Weighted Anderson clusters for the spin-1 Heisenberg J₁–J₃ chain

Each site n ∈ ℤ has a spin Sₙ of length 1 (ħ = 1), and

H = Σₙ [−Sₙ·Sₙ₊₁ + 0.5 Sₙ·Sₙ₊₃].

Bound the ground-state energy per site, e, by sharing each coupling among its copies in a finite cluster, equally and then optimally.

Gaps come from the printed, rounded bounds.

If the translates of K add up to H, then e is at least K's lowest level. All bounds are verified and rounded outwards. On S₁…S₄, equal shares give

K = −(1/3) (S₁·S₂ + S₂·S₃ + S₃·S₄) + (1/2) S₁·S₄.

The sectors of K begin at −0.924 for total spin 0 (3 multiplets), −1.141 for 1 (6), −1.474 for 2 (6), −1.231 for 3 (3) and −0.5 for 4 (1). The lowest is a root of 216λ⁴ − 36λ³ − 474λ² + 139λ + 100. So e ≥ −1.474.

The lowest multiplet has ⟨S₁·S₂⟩ = 0.43, ⟨S₂·S₃⟩ = 0.76 and ⟨S₃·S₄⟩ = 0.43. To first order, moving part of a negative coupling to a copy with a lower mean raises the level. Optimizing and rounding gives

K = −0.4 S₁·S₂ − 0.2 S₂·S₃ − 0.4 S₃·S₄ + 0.5 S₁·S₄.

The sectors of K begin at −1.270 for total spin 0, −1.348 for 1, −1.458 for 2, −1.206 for 3 and −0.5 for 4. The lowest is a root of 500λ³ + 400λ² − 725λ − 358. So e ≥ −1.458. This cluster's −1.457 in the table below uses the shares before rounding.

Matrix-product states of bond dimension χ give e ≤ −1.060 (χ = 2), −1.106 (χ = 4), −1.133 (χ = 8), −1.166 (χ = 16), −1.179 (χ = 32) and −1.184 (χ = 48). The table has each cluster's lower bound with equal shares, that level's total spin, and the bound with optimized shares. A gap is the distance to −1.184 as a fraction of |e| ≈ 1.184.

cluster | states | equal shares | total spin | gap | optimized | gap | time
S₁…S₄ | 81 | −1.474 | 2 | 24% | −1.457 | 23% | 0.01 s
S₁…S₅ | 243 | −1.407 | 1 | 19% | −1.381 | 17% | 0.03 s
S₁…S₆ | 729 | −1.447 | 0 | 22% | −1.380 | 17% | 0.1 s
S₁…S₇ | 2187 | −1.349 | 0 | 14% | −1.306 | 10% | 0.9 s
S₁…S₈ | 6561 | −1.301 | 2 | 9.9% | −1.265 | 6.8% | 0.9 s
S₁…S₉ | 19683 | −1.279 | 3 | 8.0% | −1.250 | 5.6% | 3 s

So −1.250 ≤ e ≤ −1.184. The lower bound comes from the row S₁…S₉, whose shares are listed below. On S₁…S₇ optimizing gains 0.043. With the rest kept equal, reweighting Sₙ·Sₙ₊₁ alone recovers 79% of the unrounded gain; Sₙ·Sₙ₊₃ alone, 91% (separate gains need not add up).

On S₁…S₉, the rounded shares below, listed from left to right, prove e ≥ −1.250. At the optimum, some state of the lowest level gives all copies of a term one mean. The means are uncertified.

term | copies' means at equal shares | new shares | common mean at the optimum | trial state
Sₙ·Sₙ₊₁ | 0.89, 0.76, 0.16, 0.64, 0.64, 0.16, 0.76, 0.89 | −0.03, −0.09, −0.17, −0.21, −0.21, −0.17, −0.09, −0.03 | 0.592 | 0.606
Sₙ·Sₙ₊₃ | −1.18, −1.32, −1.49, −1.49, −1.32, −1.18 | 0.07, 0.1, 0.08, 0.08, 0.1, 0.07 | −1.314 | −1.156

Periodic rings have the uncertified energies per site −1.2143 for 8 sites (inside [−1.250, −1.184]), −1.1253 for 9 (above) and −1.0484 for 10 (above).

With coupling J on Sₙ·Sₙ₊₃, the cluster S₁…S₄ has these rounded best shares. The upper bounds use χ ≤ 16.

J | equal-share bound | shares of Sₙ·Sₙ₊₁ | e ≥ | e ≤
0.25 | −1.017 | −0.34, −0.32, −0.34 | −1.016 | −0.923
0.75 | −1.948 | −0.4, −0.2, −0.4 | −1.903 | −1.459
1 | −2.430 | −0.44, −0.12, −0.44 | −2.346 | −1.780
1.5 | −3.407 | −0.45, −0.1, −0.45 | −3.283 | −2.431